Building Bazley's bound for ¹A₁, ³B₂ and ¹B₂ in He₃⁴⁺ (isosceles triangle with apex angle 90°, R = 0.8 bohr)

Two electrons move in the continuum around fixed nuclei: He(1) and He(3) are each a distance R from He(2), at an angle of 90°, where R = 0.8. In atomic units Ĥ = h₁ + h₂ + 1/r₁₂, with h = −∇²/2 − 2/r_He(1) − 2/r_He(2) − 2/r_He(3). Energies omit the nuclear repulsion, 2·4/0.8 + 4/1.131 ≈ 13.54. The point group is C2v, with He(1) at (0, 0.57, −0.19), He(2) at (0, 0, 0.38) and He(3) at (0, −0.57, −0.19). In each of the sectors ¹A₁ (totally symmetric), ³B₂ (transforming like y) and ¹B₂, the levels are E₀ ≤ E₁ ≤ …, with each multiplet counted once. Which configurations carry the lower bound on E₀?

Bounds are rounded outwards (lower ones down, upper ones up). Gaps and percentages come from the printed numbers.

The states of h below −0.83 are counted by the eigenvalues above 1 of its Birman–Schwinger kernel. Expanding that in 1950 Sturmians, with a bound on the rest, shows that eigenvalue number 31 is at most 0.963, so there are only 30: 13×a₁ + 7×b₂ + 7×b₁ + 3×a₂. Gaussian orbitals |i⟩ approximate those, and 5×a₁ + 2×b₂ + a₂ + 2×b₁ more, marked °, allow for correlation. Bounds on their residuals prove h ≥ Σ eᵢ|i⟩⟨i| − 0.83(1 − P), where P projects on all 40. These are the main ones used below, with their radius about the centre of charge, their mean inverse distance from each kind of centre (which shows where they sit) and their e:

orbital | √⟨r²⟩ | ⟨1/r_He(1)⟩ | ⟨1/r_He(2)⟩ | e
1a₁ | 0.672 | 1.57 | 2.04 | −7.368
1b₂ | 0.946 | 1.67 | 1.14 | −4.863
2a₁ | 1.02 | 1.16 | 1.57 | −4.103
3a₁ | 1.7 | 0.73 | 0.86 | −2.776
4a₁ | 1.7 | 0.82 | 0.72 | −2.220
2b₂ | 1.9 | 0.71 | 0.71 | −2.121
3b₂ | 2.2 | 0.64 | 0.56 | −1.973
7a₁ | 3.3 | 0.41 | 0.46 | −1.435
8a₁ | 3.5 | 0.43 | 0.39 | −1.214
7b₂ | 4.1 | 0.36 | 0.33 | −1.102
13a₁ | 5.4 | 0.26 | 0.28 | −0.874
14a₁° | 2.0 | 1.48 | 1.00 | −0.535
9b₂° | 2.0 | 1.36 | 1.05 | −0.249
17a₁° | 2.4 | 0.99 | 1.28 | 0.021

Without repulsion a configuration has its bare energy, the sum of its e. A state with an electron outside P is only known to lie above −7.368 − 0.83 = −8.198, a ceiling on every bound from these orbitals. Bazley's projection restores part of the repulsion: by Cauchy–Schwarz, 1/r₁₂ is at least the operator that is (Q r₁₂ Q)⁻¹ on a set Q of configurations and 0 elsewhere, so that replacement lowers every level. A bound is set either by an eigenvalue of the matrix inside Q or by something left outside. Q starts from the lowest configuration. Each later step adds the lowest one outside if that holds the bound down, and otherwise the one that gains most at that step. The first few give a certificate: with their bare energies D on a diagonal and a rounded matrix M ≥ Q r₁₂ Q, completing squares in D + M⁻¹ − x leaves as many negative ones as there are eigenvalues below x. That is done with the exact M⁻¹ and shown rounded, without terms under 0.0005, and rounding M and x can leave it a little below the table's row for the same configurations. The conclusions use each table's last row, and not these short certificates.

¹A₁ has 18·19/2 (a₁⊗a₁) + 9·10/2 (b₂⊗b₂) + 9·10/2 (b₁⊗b₁) + 4·5/2 (a₂⊗a₂) = 271 configurations. From above, 256 correlated Gaussians give −13.3137, which leaves 1.4223 to recover from bare (1a₁)².

added to Q | its bare energy | bound set by | E₀ ≥ | recovered
(1a₁)² | −7.368 − 7.368 = −14.736 | Q's matrix | −13.580 | 81.3%
1a₁ 3a₁ | −7.368 − 2.776 = −10.144 | Q's matrix | −13.545 | 83.7%
(1b₂)² | −4.863 − 4.863 = −9.726 | Q's matrix | −13.520 | 85.5%
(2a₁)² | −4.103 − 4.103 = −8.206 | Q's matrix | −13.505 | 86.5%
1a₁ 17a₁° | −7.368 + 0.021 = −7.347 | Q's matrix | −13.492 | 87.5%
1a₁ 7a₁ | −7.368 − 1.435 = −8.803 | Q's matrix | −13.480 | 88.3%
1a₁ 13a₁ | −7.368 − 0.874 = −8.242 | Q's matrix | −13.467 | 89.2%
all 271 |  | Q's matrix | −13.387 | 94.8%

For the first three, with x = −13.522:

rows of M | rows of M⁻¹, to four decimals | diagonal of D + M⁻¹ − x
0.865  −0.223  −0.173 | 1.2263  0.1488  0.1595 | 0.0123
−0.223  1.684  0.144 | 0.1488  0.6180  −0.0529 | 3.9960
−0.173  0.144  1.196 | 0.1595  −0.0529  0.8656 | 4.6616

The quadratic form is about 4.662(v₃ + 0.034v₁ − 0.011v₂)² + 3.995(v₂ + 0.038v₁)² + 0.0012v₁². Outside Q nothing is below 1a₁ 2a₁ at −11.471, so E₀ ≥ −13.522, against the table's −13.520.

³B₂ has 18·9 (a₁⊗b₂) + 9·4 (b₁⊗a₂) = 198 configurations. From above, 256 correlated Gaussians give −11.3216, which leaves 0.9094 to recover from bare 1a₁ 1b₂.

added to Q | its bare energy | bound set by | E₀ ≥ | recovered
1a₁ 1b₂ | −7.368 − 4.863 = −12.231 | Q's matrix | −11.427 | 88.4%
1b₂ 3a₁ | −4.863 − 2.776 = −7.639 | Q's matrix | −11.410 | 90.3%
1a₁ 3b₂ | −7.368 − 1.973 = −9.341 | Q's matrix | −11.404 | 90.9%
1a₁ 9b₂° | −7.368 − 0.249 = −7.617 | Q's matrix | −11.397 | 91.7%
1a₁ 7b₂ | −7.368 − 1.102 = −8.470 | Q's matrix | −11.392 | 92.3%
1b₂ 17a₁° | −4.863 + 0.021 = −4.842 | Q's matrix | −11.387 | 92.8%
1b₂ 7a₁ | −4.863 − 1.435 = −6.298 | Q's matrix | −11.383 | 93.2%
all 198 |  | Q's matrix | −11.344 | 97.5%

For the first three, with x = −11.405:

rows of M | rows of M⁻¹, to four decimals | diagonal of D + M⁻¹ − x
1.245  −0.235  −0.180 | 0.8305  0.0974  0.0613 | 0.0045
−0.235  1.912  0.146 | 0.0974  0.5371  −0.0276 | 4.3031
−0.180  0.146  2.206 | 0.0613  −0.0276  0.4601 | 2.5241

The quadratic form is about 4.303(v₂ + 0.023v₁ − 0.006v₃)² + 2.524(v₃ + 0.025v₁)² + 0.0007v₁². Outside Q nothing is below 1a₁ 2b₂ at −9.489, so E₀ ≥ −11.405, against the table's −11.404.

¹B₂ has 18·9 (a₁⊗b₂) + 9·4 (b₁⊗a₂) = 198 configurations. From above, 256 correlated Gaussians give −10.8558, which leaves 1.3752 to recover from bare 1a₁ 1b₂.

added to Q | its bare energy | bound set by | E₀ ≥ | recovered
1a₁ 1b₂ | −7.368 − 4.863 = −12.231 | Q's matrix | −11.117 | 81.0%
1a₁ 3b₂ | −7.368 − 1.973 = −9.341 | Q's matrix | −11.092 | 82.8%
1a₁ 9b₂° | −7.368 − 0.249 = −7.617 | Q's matrix | −11.065 | 84.8%
1a₁ 7b₂ | −7.368 − 1.102 = −8.470 | Q's matrix | −11.045 | 86.2%
1b₂ 4a₁ | −4.863 − 2.220 = −7.083 | Q's matrix | −11.034 | 87.0%
1b₂ 14a₁° | −4.863 − 0.535 = −5.398 | Q's matrix | −11.025 | 87.7%
1b₂ 8a₁ | −4.863 − 1.214 = −6.077 | Q's matrix | −11.016 | 88.4%
all 198 |  | Q's matrix | −10.944 | 93.6%

For the first three, with x = −11.067:

rows of M | rows of M⁻¹, to four decimals | diagonal of D + M⁻¹ − x
0.898  −0.233  −0.169 | 1.1799  0.1478  0.1488 | 0.0159
−0.233  2.192  −0.330 | 0.1478  0.4887  0.1117 | 2.2147
−0.169  −0.330  1.668 | 0.1488  0.1117  0.6367 | 4.0867

The quadratic form is about 4.087(v₃ + 0.036v₁ + 0.027v₂)² + 2.212(v₂ + 0.065v₁)² + 0.0012v₁². Outside Q nothing is below 1a₁ 2b₂ at −9.489, so E₀ ≥ −11.067, against the table's −11.065.

Taking out of the full Q every configuration with an orbital of one symmetry lowers the bounds by:

orbitals | ¹A₁ | ³B₂ | ¹B₂
a₁ | 1.349 (to bare (1a₁)²) | 0.887 (to bare 1a₁ 1b₂) | 1.287 (to bare 1a₁ 1b₂)
b₂ | 0.049 | 0.887 (to bare 1a₁ 1b₂) | 1.287 (to bare 1a₁ 1b₂)
b₁ | 0.020 | 0.004 | 0.015
a₂ | 0.002 | 0.004 | 0.015

The full bounds took 18 s. In the vector that attains each (uncertified), the slack comes from the projected repulsion and from replacing h by e. Those two parts reach from the unrounded bound up to that vector's own true energy, and so need not add up to the gap to the Gaussians' upper bound. That gap is also given relative to the ionization energy (the ion's ground energy, from a separate trial function, less this level's upper bound: −7.364 + 13.313 = 5.949 for ¹A₁, −7.364 + 11.321 = 3.957 for ³B₂, −7.364 + 10.855 = 3.491 for ¹B₂).

sector | leading weights | true − projected repulsion | ⟨h₁ + h₂⟩ − bare | gap
¹A₁ | (1a₁)² 0.989, 1a₁ 3a₁ 0.0037, (1b₂)² 0.0023 | 1.3647 − 1.2938 = 0.0709 | 0.0105 | 0.0733 (1.2%)
³B₂ | 1a₁ 1b₂ 0.995, 1a₁ 3b₂ 0.0013, 1b₂ 3a₁ 0.0010 | 0.8792 − 0.8681 = 0.0111 | 0.0124 | 0.0224 (0.57%)
¹B₂ | 1a₁ 1b₂ 0.981, 1a₁ 3b₂ 0.0083, 1a₁ 9b₂° 0.0028 | 1.3005 − 1.2185 = 0.0820 | 0.0178 | 0.0882 (2.5%)